Three proposed lower bounds for three attracting masses, 1, 3 and 7

In the 3D continuum (ħ = 1), three particles with masses 1, 3 and 7 have
H = p₁²/2 + p₂²/6 + p₃²/14 − 3/r₁₂ − 5/r₁₃ − 5/r₂₃.
E is the bottom of the spectrum at zero total momentum.
Test these claims.
(a) The local energy of exp(−9r₁₂/4 − 35r₁₃/8 − 21r₂₃/2) is −649/16 − (315/32)·cos θ₁ − (63/8)·cos θ₂ − (105/16)·cos θ₃, with θᵢ the angle at i. A triangle's cosines sum to at most 3/2, at 60°, so E ≥ −649/16 − (315/32 + 63/8 + 105/16)/2.
(b) The local energy of exp(−9r₁₂/8 − 35r₁₃/16 − 21r₂₃/4) is at least its value for a large triangle, where the 1/r terms vanish and no cosine exceeds 1: E ≥ (−27/8 − 175/16 − 105/4 − 315/32 − 63/8 − 105/16)/4.
(c) Give the pairs 4/11, 8/11 and 10/11 of their own relative kinetic energy, which divides their ground states by those numbers: E ≥ −(27/8)/(4/11) − (175/16)/(8/11) − (105/4)/(10/11).

Final and intermediate bounds are rounded outwards (lower ones down, upper ones up) unless marked otherwise, with their coefficients rounded in the safe direction. Gaps come from the printed bounds.

1. A trial state. Any state's mean energy bounds E from above. Put r₁₂ = x + y, r₁₃ = x + z, r₂₃ = y + z, with volume r₁₂r₁₃r₂₃ dx dy dz. For the weight exp(−αx − βy − γz), let Π = αβγ. In units of 1/Π³, the overlap (the integral of 1) is 2(α + β + γ)(αβ + αγ + βγ) − 4Π, and the integral of 1/r₁₂ is 2α²β² + (α + β + γ)Π. By parts, ψ = e^(−F) has ⟨p²⟩ = ⟨∇²F⟩/2. Take ψ = exp(−r₁₂/2 − r₁₃ − 5r₂₃/2).
ψ² has (α, β, γ) = (3, 6, 7), Π = 126 and overlap 2·16·81 − 4·126 = 2088. 1/r₁₂ gives 2·18² + 2016 = 2664, 1/r₁₃ gives 2·21² + 2016 = 2898 and 1/r₂₃ gives 2·42² + 2016 = 5544.
Then p₁² gives (1/2)·2664 + 2898 = 4230, p₂² gives (1/2)·2664 + (5/2)·5544 = 15192 and p₃² gives 2898 + (5/2)·5544 = 16758. The kinetic energy is (1/2)·4230 + (1/6)·15192 + (1/14)·16758 = 5844 and the net attraction is 3·2664 + 5·2898 + 5·5544 = 50202.
Multiplying the exponents by λ gives ⟨H⟩ ≤ 2.7989λ² − 24.043λ. At λ ≈ 4.295, E ≤ −24.043²/(4·2.7989) ≤ −51.63.

2. A bound that holds. Each of these momenta is conjugate to its pair's separation, and is squared using p₁ + p₂ + p₃ = 0:
k₁₂ = 0.8p₁ − p₂/5, k₁₂² = 0.8p₁² + p₂²/5 − 0.16p₃²
k₁₃ = 0.9p₁ − p₃/10, k₁₃² = 0.9p₁² − 0.09p₂² + p₃²/10
k₂₃ = 2p₂/3 − p₃/3, k₂₃² = −2p₁²/9 + 2p₂²/3 + p₃²/3
The kinetic energy is at least 0.257k₁₂² + 0.382k₁₃² + 0.223k₂₃², term by term:
p₁²: 0.8·0.257 + 0.9·0.382 − (2/9)·0.223 ≤ 1/2
p₂²: 0.2·0.257 − 0.09·0.382 + (2/3)·0.223 ≤ 1/6
p₃²: −0.16·0.257 + 0.1·0.382 + (1/3)·0.223 ≤ 1/14
As ak² − g/r ≥ −g²/(4a), E ≥ −(9/0.257 + 25/0.382 + 25/0.223)/4 ≥ −53.15.

3. The claims.
(a) comes to about −52.70, which the bounds here don't decide. The argument fails. With unequal weights the equilateral triangle isn't the worst: the cosine terms reach ((315/32)·(63/8)/(105/16) + (315/32)·(105/16)/(63/8) + (63/8)·(105/16)/(315/32))/2 ≈ 12.63, not 12.14.
(b) comes to −16.22 (rounded down), and is false: the trial state lies at least 35.41 below it. Those exponents are half the cusp values, so −3/(2r₁₂) − 5/(2r₁₃) − 5/(2r₂₃) is left over and the local energy has no lower bound.
(c) comes to −53.20 (rounded down), and is sound. At zero total momentum the pairs' kinetic energies add up to the total with the weights (mᵢ + mⱼ)/11, which are 4/11, 8/11 and 10/11.

Result: −53.15 ≤ E ≤ −51.63. Relative to the trial state's total binding, 51.63, the gaps are 2.9% (shared kinetic energy) and 3.0% (claim (c)).